Pairing of 10 active neutrons in orbits of a spherical Nilsson potential: quasi-spin bounds

Above a frozen core, the model keeps seven levels (0d5/2, 1s1/2, 0d3/2, 0f7/2, 1p3/2, 0f5/2, 1p1/2) at ε = 0, 1.9, 2.4, 7.2, 9.8, 10.5, 11.2 MeV, with room for Ω = 3, 1, 2, 4, 2, 3, 1 time-reversed pairs. All 10 neutrons are paired (seniority 0). With p_j pairs in level j, and S₊ = Σ S_j₊ creating a pair in any state,
H = 3.8 p₂ + 4.8 p₃ + 14.4 p₄ + 19.6 p₅ + 21 p₆ + 22.4 p₇ − G S₊S₋, G = 0.4 MeV.
Bound the lowest energy E in this sector.

Bounds are rounded outwards (lower ones down, upper ones up), and the terms that go into them to the safe side. Gaps come from the printed numbers, unless stated otherwise.

The levels are quasi-spins 3/2, 1/2, 1, 2, 1, 3/2, 1/2, with S_j₊S_j₋ = p_j(Ω_j − p_j + 1). The Fermi sea p = (3, 1, 1, 0, 0, 0, 0) gives E ≤ 8.6 − 0.4·(3·1 + 1·1 + 1·2) = 6.2. The total quasi-spin is ≤ 8, so its Casimir gives S₊S₋ ≤ 5·12 = 60 and E ≥ 8.6 − 0.4·60 = −15.4. The state φ that attains 60 fills each level to 5/16, and has energy (5/16)·195.6 − 24 ≤ 37.125.

Cauchy–Schwarz. With weights w = 0.3226, 0.1795, 0.2478, 0.1247, 0.0444, 0.0618, 0.0192 of sum 1, S₊S₋ ≤ Σ S_j₊S_j₋/w_j, so H ≥ Σ f_j(p_j) with convex f_j:
f₁ = −(0.4/0.3226) p(4 − p), increments −3.720, −1.240, 1.240
f₂ = 3.8 p − (0.4/0.1795) p(2 − p), increments 1.572
f₃ = 4.8 p − (0.4/0.2478) p(3 − p), increments 1.572, 4.800
f₄ = 14.4 p − (0.4/0.1247) p(5 − p), increments 1.569, 7.985, 14.400, 20.815
f₅ = 19.6 p − (0.4/0.0444) p(3 − p), increments 1.582, 19.600
f₆ = 21 p − (0.4/0.0618) p(4 − p), increments 1.583, 14.528, 27.472
f₇ = 22.4 p − (0.4/0.0192) p(2 − p), increments 1.567
The 5 smallest increments end at 1.569 (next: 1.572) and give p = (3, 0, 0, 1, 0, 0, 1), so E ≥ −3.7198 + 0 + 0 + 1.5692 + 0 + 0 + 1.5666 ≥ −0.584.

Two-level pieces. Write H as a sum of six pieces, each with one step of the spectrum and a share of G, so that E is at least the sum of their minima. With q pairs above level k, a piece is tridiagonal in q, for two quasi-spins that Perron–Frobenius makes maximal.
k | piece | quasi-spins | q | lowest ≥
1 | 3.8 q − 0.0072 S₊S₋ | 3/2, 13/2 | 2 to 5 | 7.4042
2 | 1 q − 0.032 S₊S₋ | 2, 6 | 1 to 5 | 0.3446
3 | 9.6 q − 0.3596 S₊S₋ | 3, 5 | 0 to 5 | −5.9694
4 | 5.2 q − 0.0004 S₊S₋ | 5, 3 | 0 to 5 | −0.0121
5 | 1.4 q − 0.0004 S₊S₋ | 6, 2 | 0 to 4 | −0.0161
6 | 1.4 q − 0.0004 S₊S₋ | 15/2, 1/2 | 0 to 1 | −0.0221
Piece 1 has diagonal (7.4056, 11.1336, 14.8904, 18.676) and off-diagonal −0.0072·(√99, √160, √135). Shifted by −7.4042, its pivots are 0.00140, 0.0636, 7.36, 11 > 0.
Piece 2 has diagonal (0.488, 1.104, 1.848, 2.72, 3.72) and off-diagonal −0.032·(√88, √180, √216, √160). Shifted by −0.3446, its pivots are 0.143, 0.131, 0.0964, 0.0814, 1.4 > 0.
Piece 6 has diagonal (−0.022, 1.3804) and off-diagonal −0.0004·(√55). Shifted by 0.0221, its pivots are 0.000100, 1.3 > 0.
Summing all six, E ≥ 1.729.

Barta. No off-diagonal element of H is positive, so E is at least the least local energy Hψ/ψ of any ψ > 0. With the amplitude Π x_j^p_j on each placement of the 5 pairs, Hψ/ψ = Σ 2ε_j p_j − G[5 + (Σ p_j/x_j)(Σ (Ω_j − p_j) x_j)]. For x = 1, 0.6905, 0.487, 0.1514, 0.1143, 0.1067, 0.1, the five lowest of the 234 fillings p and the highest are
(0, 0, 0, 4, 0, 0, 1): 80 − 0.4·(5 + 36.4201·5.2132) ≥ 2.053
(0, 0, 0, 4, 0, 1, 0): 78.6 − 0.4·(5 + 35.7922·5.2065) ≥ 2.059
(0, 0, 0, 0, 1, 3, 1): 105 − 0.4·(5 + 46.8652·5.3844) ≥ 2.063
(0, 0, 0, 4, 1, 0, 0): 77.2 − 0.4·(5 + 35.169·5.1989) ≥ 2.063
(3, 1, 1, 0, 0, 0, 0): 8.6 − 0.4·(5 + 6.5017·1.7413) ≥ 2.071
(2, 0, 0, 0, 0, 2, 1): 64.4 − 0.4·(5 + 30.74415·3.6054) ≥ 18.062
So E ≥ 2.053.

Pair vibrations (RPA). Close the lowest three levels, with six pairs and energy 13.4. Let b = S_j₋/√Ω_j above and S_j₊/√Ω_j below. Then b†b is at most the number of excitations and [b, b†] ≤ 1, so Bogoliubov's sum of squares for true bosons, if stable, still bounds H from below. The modes solve
3/z + 1/(z − 3.8) + 2/(z − 4.8) + 4/(14.4 − z) + 2/(19.6 − z) + 3/(21 − z) + 1/(22.4 − z) = 1/0.4.
At z = 7.3231 the left side is at most 0.409663 + 0.283841 + 0.792676 + 0.565220 + 0.162908 + 0.219348 + 0.066327 < 1/0.4, so this chemical potential is stable, and the roots below that are ≤ 1.0724, 4.0672 and 7.3231. Their shifts from the closed levels give the zero-point energy, and the missing pair counts at the chemical potential, so E ≥ 13.4 − 7.3231 − (1.0724 − 0) − (4.0672 − 3.8) − (7.3231 − 4.8) ≥ 2.214.

The projected BCS state (S₁₊ + 0.49 S₂₊ + 0.34 S₃₊ + 0.053 S₄₊ + 0.036 S₅₊ + 0.033 S₆₊ + 0.03 S₇₊)⁵|0⟩/5! has a squared norm of about 0.0912, the t⁵ coefficient of (1 + t)³ (1 + 0.2401 t) (1 + 0.1156 t)² (1 + 0.002809 t)⁴ (1 + 0.001296 t)² (1 + 0.001089 t)³ (1 + 0.0009 t). It has ⟨p⟩ ≈ 2.85, 0.797, 1.21, 0.0896, 0.0208, 0.0262, 0.00723 and, from unrounded values, Σ 2ε_j⟨p_j⟩ ≤ 11.25695 and ⟨S₊S₋⟩ ≥ 16.95774, so E ≤ 11.25695 − 0.4·16.95774 ≤ 4.4739. Barta's least and greatest local energies Hψ/ψ for a converged ψ > 0 (234 components, 20 ms) give 4.3823 ≤ E ≤ 4.3824, with ⟨p⟩ ≈ 2.86, 0.803, 1.19, 0.0890, 0.0207, 0.0263, 0.00754. That upper bound is a gain of 1.8176 MeV on the sea, of which this projected state misses 5.0%.

The column G = 0.4 gives the gap from each lower bound above to 4.3824, as a share of that gain. The other two use their own gains, and retuned, unrounded bounds.
method | G = 0.1 | G = 0.4 | G = 1.6 | time
Casimir | 6500% | 1088% | 97% | <1 ms
Cauchy–Schwarz | 1439% | 273% | 68% | 70 ms
two-level pieces | 535% | 146% | 8.9% | 0.3 s
Barta | 307% | 128% | 7.8% | 60 ms
bosons | 103% | 119% | 56% | 0.2 s